Mean inverse distances in the exact ground state of masses 3/2, 1 and ∞ and charges −1, −1 and 3

In the 3D continuum (ħ = 1), three particles with masses 3/2, 1 and ∞ and charges −1, −1 and 3 have
H = p₁²/3 + p₂²/2 + 1/r₁₂ − 3/r₁₃ − 3/r₂₃.
E is the bottom of the spectrum, with particle 3 fixed. Bound ⟨1/r₁₂⟩ and ⟨1/r₂₃⟩ in the ground state.

Final and intermediate bounds are rounded outwards (lower ones down, upper ones up), with their coefficients rounded in the safe direction and ⟨r₁₂⟩ up. Percentages come from the printed numbers.

1. A trial state. Any state's mean energy bounds E from above. Put r₁₂ = x + y, r₁₃ = x + z, r₂₃ = y + z, with volume r₁₂r₁₃r₂₃ dx dy dz. For the weight exp(−αx − βy − γz), let Π = αβγ. In units of 1/Π³, the overlap (the integral of 1) is 2(α + β + γ)(αβ + αγ + βγ) − 4Π, and the integral of 1/r₁₂ is 2α²β² + (α + β + γ)Π. By parts, ψ = e^(−F) has ⟨p²⟩ = ⟨∇²F⟩/2. Take ψ = exp(r₁₂/2 − 9r₁₃/2 − 3r₂₃).
ψ² has (α, β, γ) = (8, 5, 15), Π = 600 and overlap 2·28·235 − 4·600 = 10760. 1/r₁₂ gives 2·40² + 16800 = 20000, 1/r₁₃ gives 2·120² + 16800 = 45600 and 1/r₂₃ gives 2·75² + 16800 = 28050.
Then p₁² gives −(1/2)·20000 + (9/2)·45600 = 195200 and p₂² gives −(1/2)·20000 + 3·28050 = 74150. The kinetic energy is (1/3)·195200 + (1/2)·74150 = 306425/3 and the net attraction is −20000 + 3·45600 + 3·28050 = 200950.
Multiplying the exponents by λ gives ⟨H⟩ ≤ 9.4928λ² − 18.675λ. At λ ≈ 0.9836, E ≤ −18.675²/(4·9.4928) ≤ −9.184. That's below the threshold −27/4, so a ground state exists.

2. Bazley's bound. Without 1/r₁₂ the ground state is exp(−9r₁₃/2 − 3r₂₃), at −27/4 − 9/2 = −45/4, and the next level is 27/8 higher. The bare ground state has ⟨r₁₂⟩ = 3/9 + 3/6 − (3·(9/2)² + 7·(9/2)·3 + 3·3²)/(2·(15/2)³) = 463/750, so by Cauchy–Schwarz 1/r₁₂ is at least 1/(463/750) times its projector. That lifts this one state and leaves the next level where it is.
E ≥ −45/4 + min(1/(463/750), 27/8) ≥ −9.631.

3. Varying the repulsion. The ground state is a trial state for H + s/r₁₂, so a lower bound L on that gives s⟨1/r₁₂⟩ ≥ L + 9.184.
s = −1: L = −45/4 = −11.25, so ⟨1/r₁₂⟩ ≤ 2.07.
s = −0.5: L = −45/4 + min((1/2)/0.6174, 27/8) ≥ −10.441, so ⟨1/r₁₂⟩ ≤ 2.52.
s = 0.5: L = −45/4 + min(1.5/0.6174, 27/8) ≥ −8.821, so ⟨1/r₁₂⟩ ≥ 0.726.
s = 1: L = −45/4 + min(2.0/0.6174, 27/8) ≥ −8.011, so ⟨1/r₁₂⟩ ≥ 1.17.
s = 2: L = −45/4 + min(3/0.6174, 27/8) = −7.875, so ⟨1/r₁₂⟩ ≥ 0.654.

4. Varying particle 2's attraction. The same works for H + s/r₂₃. For 1s exponents a and b, ⟨r₁₂⟩ = 3/(2a) + 3/(2b) − (3a² + 7ab + 3b²)/(2(a + b)³).
s = −2: the exponent becomes 5 and ⟨r₁₂⟩ ≤ 0.4624; L = −27/4 − 5²/2 + min(1/0.4624, 5.0625) ≥ −17.088, so ⟨1/r₂₃⟩ ≤ 3.96.
s = −0.9: the exponent becomes 3.9 and ⟨r₁₂⟩ ≤ 0.5246; L = −27/4 − 3.9²/2 + min(1/0.5246, 5.0625) ≥ −12.449, so ⟨1/r₂₃⟩ ≤ 3.63.
s = 0.9: the exponent becomes 2.1 and ⟨r₁₂⟩ ≤ 0.8040; L = −27/4 − 2.1²/2 + min(1/0.8040, 1.65375) ≥ −7.712, so ⟨1/r₂₃⟩ ≥ 1.63.

5. The virial theorem. The kinetic energy is T = −E ≥ 9.184, and dilating the bare bound −45/4 limits the attraction to 2√((45/4)T). The repulsion is the attraction less 2T, and that limit falls for T > 45/16, so ⟨1/r₁₂⟩ ≤ 2(√((45/4)·9.184) − 9.184) ≤ 1.97.

Result: 1.17 ≤ ⟨1/r₁₂⟩ ≤ 1.97 and 1.63 ≤ ⟨1/r₂₃⟩ ≤ 3.63. The trial state has 1.83 and 2.56, and the widths are 43.7% and 78.1% of those, against 4.9% for the energy. A large basis gives 1.82 and 2.48 (uncertified).

Second case. Three particles with masses 3/2, 1 and ∞ and charges −3/4, −1 and 3 have
H = p₁²/3 + p₂²/2 + 3/(4r₁₂) − 9/(4r₁₃) − 3/r₂₃.

1. A trial state. Take ψ = exp(r₁₂/2 − 9r₁₃/2 − 4r₂₃).
ψ² has (α, β, γ) = (8, 7, 17), Π = 952 and overlap 2·32·311 − 4·952 = 16096. 1/r₁₂ gives 2·56² + 30464 = 36736, 1/r₁₃ gives 2·136² + 30464 = 67456 and 1/r₂₃ gives 2·119² + 30464 = 58786.
Then p₁² gives −(1/2)·36736 + (9/2)·67456 = 285184 and p₂² gives −(1/2)·36736 + 4·58786 = 216776. The kinetic energy is (1/3)·285184 + (1/2)·216776 = 610348/3 and the net attraction is −(3/4)·36736 + (9/4)·67456 + 3·58786 = 300582.
Multiplying the exponents by λ gives ⟨H⟩ ≤ 12.640λ² − 18.674λ. At λ ≈ 0.7387, E ≤ −18.674²/(4·12.640) ≤ −6.897. That's below the threshold −9/2, so a ground state exists.

2. Bazley's bound. Without 3/(4r₁₂) the ground state is exp(−27r₁₃/8 − 3r₂₃), at −243/64 − 9/2 = −531/64, and the next level is 729/256 higher. The bare ground state has ⟨r₁₂⟩ = 3/(27/4) + 3/6 − (3·(27/8)² + 7·(27/8)·3 + 3·3²)/(2·(51/8)³) ≤ 0.6897, so by Cauchy–Schwarz 3/(4r₁₂) is at least (3/4)/0.6897 times its projector.
E ≥ −531/64 + min((3/4)/0.6897, 729/256) ≥ −7.210.

3. Varying the repulsion. The ground state is a trial state for H + s/r₁₂, so a lower bound L on that gives s⟨1/r₁₂⟩ ≥ L + 6.897.
s = −0.75: L = −531/64 ≥ −8.297, so ⟨1/r₁₂⟩ ≤ 1.87.
s = −0.375: L = −531/64 + min((3/8)/0.6897, 729/256) ≥ −7.754, so ⟨1/r₁₂⟩ ≤ 2.29.
s = 0.55: L = −531/64 + min(1.3/0.6897, 729/256) ≥ −6.412, so ⟨1/r₁₂⟩ ≥ 0.881.
s = 1.15: L = −531/64 + min(1.9/0.6897, 729/256) ≥ −5.543, so ⟨1/r₁₂⟩ ≥ 1.17.
s = 2.05: L = −531/64 + min(2.8/0.6897, 729/256) ≥ −5.450, so ⟨1/r₁₂⟩ ≥ 0.705.

4. Varying particle 2's attraction. The same works for H + s/r₂₃.
s = −2: the exponent becomes 5 and ⟨r₁₂⟩ ≤ 0.5510; L = −243/64 − 5²/2 + min((3/4)/0.5510, 2.84765625) ≥ −14.936, so ⟨1/r₂₃⟩ ≤ 4.02.
s = −0.8: the exponent becomes 3.8 and ⟨r₁₂⟩ ≤ 0.6128; L = −243/64 − 3.8²/2 + min((3/4)/0.6128, 2.84765625) ≥ −9.793, so ⟨1/r₂₃⟩ ≤ 3.62.
s = 0.8: the exponent becomes 2.2 and ⟨r₁₂⟩ ≤ 0.8358; L = −243/64 − 2.2²/2 + min((3/4)/0.8358, 1.815) ≥ −5.320, so ⟨1/r₂₃⟩ ≥ 1.97.
s = 2: the exponent becomes 1 and ⟨r₁₂⟩ ≤ 1.582; L = −243/64 − 1²/2 + min((3/4)/1.582, 0.375) ≥ −3.922, so ⟨1/r₂₃⟩ ≥ 1.48.

5. The virial theorem. The kinetic energy is T = −E ≥ 6.897, and dilating the bare bound −531/64 limits the attraction to 2√((531/64)T). The repulsion is the attraction less 2T, and that limit falls for T > 531/256, so ⟨1/r₁₂⟩ ≤ 2(√((531/64)·6.897) − 6.897)/(3/4) ≤ 1.79.

Result: 1.17 ≤ ⟨1/r₁₂⟩ ≤ 1.79 and 1.97 ≤ ⟨1/r₂₃⟩ ≤ 3.62. The trial state has 1.69 and 2.70, and the widths are 36.7% and 61.1% of those, against 4.5% for the energy. A large basis gives 1.70 and 2.73 (uncertified).

Third case. Three particles with masses 3/2, 1 and ∞ and charges −3/2, −1 and 3 have
H = p₁²/3 + p₂²/2 + 3/(2r₁₂) − 9/(2r₁₃) − 3/r₂₃.

1. A trial state. Take ψ = exp(−2r₁₃ − r₂₃/2).
ψ² has (α, β, γ) = (4, 1, 5), Π = 20 and overlap 2·10·29 − 4·20 = 500. 1/r₁₂ gives 2·4² + 200 = 232, 1/r₁₃ gives 2·20² + 200 = 1000 and 1/r₂₃ gives 2·5² + 200 = 250.
Then p₁² gives 2·1000 = 2000 and p₂² gives (1/2)·250 = 125. The kinetic energy is (1/3)·2000 + (1/2)·125 = 4375/6 and the net attraction is −(3/2)·232 + (9/2)·1000 + 3·250 = 4902.
Multiplying the exponents by λ gives ⟨H⟩ ≤ 1.45834λ² − 9.804λ. At λ ≈ 3.361, E ≤ −9.804²/(4·1.45834) ≤ −16.477. That's below the threshold −243/16, so a ground state exists.

2. Bazley's bound. Without 3/(2r₁₂) the ground state is exp(−27r₁₃/4 − 3r₂₃), at −243/16 − 9/2 = −315/16, and the next level is 27/8 higher. The bare ground state has ⟨r₁₂⟩ = 3/(27/2) + 3/6 − (3·(27/4)² + 7·(27/4)·3 + 3·3²)/(2·(39/4)³) ≤ 0.5575, so by Cauchy–Schwarz 3/(2r₁₂) is at least (3/2)/0.5575 times its projector.
E ≥ −315/16 + min((3/2)/0.5575, 27/8) ≥ −16.997.

3. Varying the repulsion. The ground state is a trial state for H + s/r₁₂, so a lower bound L on that gives s⟨1/r₁₂⟩ ≥ L + 16.477.
s = −1.5: L = −315/16 ≥ −19.688, so ⟨1/r₁₂⟩ ≤ 2.15.
s = −0.75: L = −315/16 + min((3/4)/0.5575, 27/8) ≥ −18.343, so ⟨1/r₁₂⟩ ≤ 2.49.
s = 0.1: L = −315/16 + min(1.6/0.5575, 27/8) ≥ −16.818, so ⟨1/r₁₂⟩ ≥ −3.41.
s = 0.3: L = −315/16 + min(1.8/0.5575, 27/8) ≥ −16.459, so ⟨1/r₁₂⟩ ≥ 0.06.
s = 1.2: L = −315/16 + min(2.7/0.5575, 27/8) ≥ −16.313, so ⟨1/r₁₂⟩ ≥ 0.136.

4. Varying particle 2's attraction. The same works for H + s/r₂₃.
s = −2: the exponent becomes 5 and ⟨r₁₂⟩ ≤ 0.3842; L = −243/16 − 5²/2 + min((3/2)/0.3842, 9.375) ≥ −23.784, so ⟨1/r₂₃⟩ ≤ 3.66.
s = −1: the exponent becomes 4 and ⟨r₁₂⟩ ≤ 0.4469; L = −243/16 − 4²/2 + min((3/2)/0.4469, 6) ≥ −19.832, so ⟨1/r₂₃⟩ ≤ 3.36.
s = 1: the exponent becomes 2 and ⟨r₁₂⟩ ≤ 0.7908; L = −243/16 − 2²/2 + min((3/2)/0.7908, 1.5) ≥ −15.688, so ⟨1/r₂₃⟩ ≥ 0.789.

5. The virial theorem. The kinetic energy is T = −E ≥ 16.477, and dilating the bare bound −315/16 limits the attraction to 2√((315/16)T). The repulsion is the attraction less 2T, and that limit falls for T > 315/64, so ⟨1/r₁₂⟩ ≤ 2(√((315/16)·16.477) − 16.477)/(3/2) ≤ 2.05.

Result: 0.136 ≤ ⟨1/r₁₂⟩ ≤ 2.05 and 0.789 ≤ ⟨1/r₂₃⟩ ≤ 3.36. The trial state has 1.56 and 1.68, and the widths are 123% and 153% of those, against 3.2% for the energy. A large basis gives 1.63 and 1.86 (uncertified).